Handy–Bessis bounds for the potential 12x³ + 50x on −1 < x < 1

A particle is held in −1 < x < 1 by hard walls, where ψ = 0. It has H = ½p² + V, with V = 12x³ + 50x and ħ = m = 1. Bound the lowest level, E₀.

Bounds, including derived ones, are rounded outwards (lower ones down, upper ones up). Widths and widening factors come from the printed numbers.

The lowest state has no node, so μₜ = ∫xᵗψ dx are the moments of a positive measure. For a test function h, (H − E)h = R with
  R = −0.5h″ + (12x³ + 50x − E)h.
At E = E₀, ∫Rψ dx = −σ₋h(−1) − σ₊h(1), where σ₋ = 0.5|ψ′| at x = −1 and σ₊ = 0.5|ψ′| at x = 1. Taking h = xᵗ gives
  12μₜ₊₃ + 50μₜ₊₁ − Eμₜ − 0.5t(t − 1)μₜ₋₂ + σ₋·(−1)ᵗ + σ₊ = 0
With μ₀ = 1, in terms of E, μ₁, μ₂, μ₃ and μ₄,
  σ₊ = 0.5E − 25μ₁ + 0.5Eμ₁ − 25μ₂ − 6μ₃ − 6μ₄
  σ₋ = 0.5E − 25μ₁ − 0.5Eμ₁ + 25μ₂ − 6μ₃ + 6μ₄
  μ₅ = (1 − E + 50μ₁ + Eμ₂ − 38μ₃)/12
  μ₆ = (3μ₁ − Eμ₁ + 50μ₂ + Eμ₃ − 38μ₄)/12

Their Hankel matrix must be positive, also when weighted by 1 − x². Where that fails, some h has R > 0 and is not negative at a wall, which the integral above forbids at E₀. At E = −35,
  h = x³ + 1.5x² + 0.63x + 0.133
  h″ = 6x + 3
  R = 12x⁶ + 18x⁵ + 57.56x⁴ + 111.596x³ + 84x² + 25.7x + 3.155
R is positive for −1 < x < 1, with minimum 0.031 at x ≈ −0.822. As h > 0 too, the local energy E + R/h exceeds E, and E₀ > −35 (Barta).
At E = −33,
  h = x⁵ − 10x⁴ + 17x² + 7.6x + 1.62
  h″ = 20x³ − 120x² + 34
  R = 12x⁸ − 120x⁷ + 50x⁶ − 263x⁵ − 238.8x⁴ + 859.44x³ + 1001x² + 331.8x + 36.46
R is positive for −1 < x < 1, with minimum 0.25 at x ≈ −0.793. Also h > 0, so E₀ > −33.
At E = −28.6,
  h = x⁷ + 2.5x⁶ + 2.1x⁵ + 0.9x⁴ + 0.37x³ + 0.107x² + 0.0427x + 0.00572
  h″ = 42x⁵ + 75x⁴ + 42x³ + 10.8x² + 2.22x + 0.214
  R = 12x¹⁰ + 30x⁹ + 75.2x⁸ + 164.4x⁷ + 180.94x⁶ + 85.344x⁵ + 7.2524x⁴ − 4.99936x³ − 0.2048x² + 0.39722x + 0.056592
R is positive for −1 < x < 1, with minimum 3.6×10⁻⁴ at x ≈ −0.636. Here h(−1) = 0.00002 and h(1) = 7.02542, and h changes sign at x ≈ −0.179 and just inside the wall. Kept only where h < 0, so that hR < 0, the test function is a trial state of energy below E, so E₀ < −28.6.
The table has the best bounds found as more moments are used, each with an exactly checked h. Diagonalization guides the search for E. The interval's width is relative to the first excitation energy, E₁ − E₀ ≈ 21.1.

moments up to | matrix size | E₀ | width | seconds
x⁴ | 3 | ≥ −63 | — | 0.04
x⁶ | 4 | ≥ −33.1 | — | 0.04
x⁸ | 5 | [−32.2, −21] | 0.53 | 0.05
x¹⁰ | 6 | [−29.7, −28.71] | 0.047 | 0.04
x¹² | 7 | [−29.32, −28.81] | 0.024 | 0.04
x¹⁴ | 8 | [−29.072, −29.035] | 0.0018 | 0.05
x¹⁶ | 9 | [−29.063, −29.047] | 7.6×10⁻⁴ | 0.08
x²⁰ | 11 | [−29.05613, −29.05584] | 1.4×10⁻⁵ | 0.1
x²⁴ | 13 | [−29.0559625, −29.0559597] | 1.3×10⁻⁷ | 0.1

With moments up to x¹⁰: leaving out the matrix weighted by 1 − x² widens the interval to [−31.1, −28.71], by a factor of 2.4. Leaving out the sign of σ₋ and σ₊ widens the interval to [−29.7, −27.3], by a factor of 2.4.

Let E* be the lowest level for V = 6x³ + 50x. With test functions h,
  R = −0.5h″ + (6x³ + 50x − E)h
  6μₜ₊₃ + 50μₜ₊₁ − Eμₜ − 0.5t(t − 1)μₜ₋₂ + σ₋·(−1)ᵗ + σ₊ = 0
  σ₊ = 0.5E − 25μ₁ + 0.5Eμ₁ − 25μ₂ − 3μ₃ − 3μ₄
  σ₋ = 0.5E − 25μ₁ − 0.5Eμ₁ + 25μ₂ − 3μ₃ + 3μ₄
  μ₅ = (1 − E + 50μ₁ + Eμ₂ − 44μ₃)/6
At E = −27.5,
  h = −x⁷ − x⁶ + 2x⁵ + 2.9x⁴ + 1.3x³ + 0.45x² + 0.0695x + 0.01956
  h″ = −42x⁵ − 30x⁴ + 40x³ + 34.8x² + 7.8x + 0.9
  R = −6x¹⁰ − 6x⁹ − 38x⁸ − 60.1x⁷ + 80.3x⁶ + 223.7x⁵ + 160.167x⁴ + 38.36736x³ − 1.55x² − 1.01075x + 0.0879
R is positive for −1 < x < 1, with minimum 7.3×10⁻⁴ at x ≈ −0.420. Also h > 0, so E* > −27.5.
At E = −26.5,
  h = x⁷ + 2x⁶ + 0.8x⁵ − 0.23x⁴ − 0.07x³ − 0.001x² + 0.0463x + 0.007305
  h″ = 42x⁵ + 60x⁴ + 16x³ − 2.76x² − 0.42x − 0.002
  R = 6x¹⁰ + 12x⁹ + 54.8x⁸ + 125.12x⁷ + 92.58x⁶ − 11.306x⁵ − 39.3172x⁴ − 9.86117x³ + 3.6685x² + 1.8022x + 0.1945825
R is positive for −1 < x < 1, with minimum 1.2×10⁻⁴ at x ≈ −0.880. Here h(−1) = 0.000005 and h(1) = 3.552605, and h changes sign at x ≈ −0.159 and just inside the wall, so E* < −26.5.
Moments up to x²⁴ put E* in [−26.8825389, −26.8825368], and E* − E₀ in [2.1734208, 2.1734257].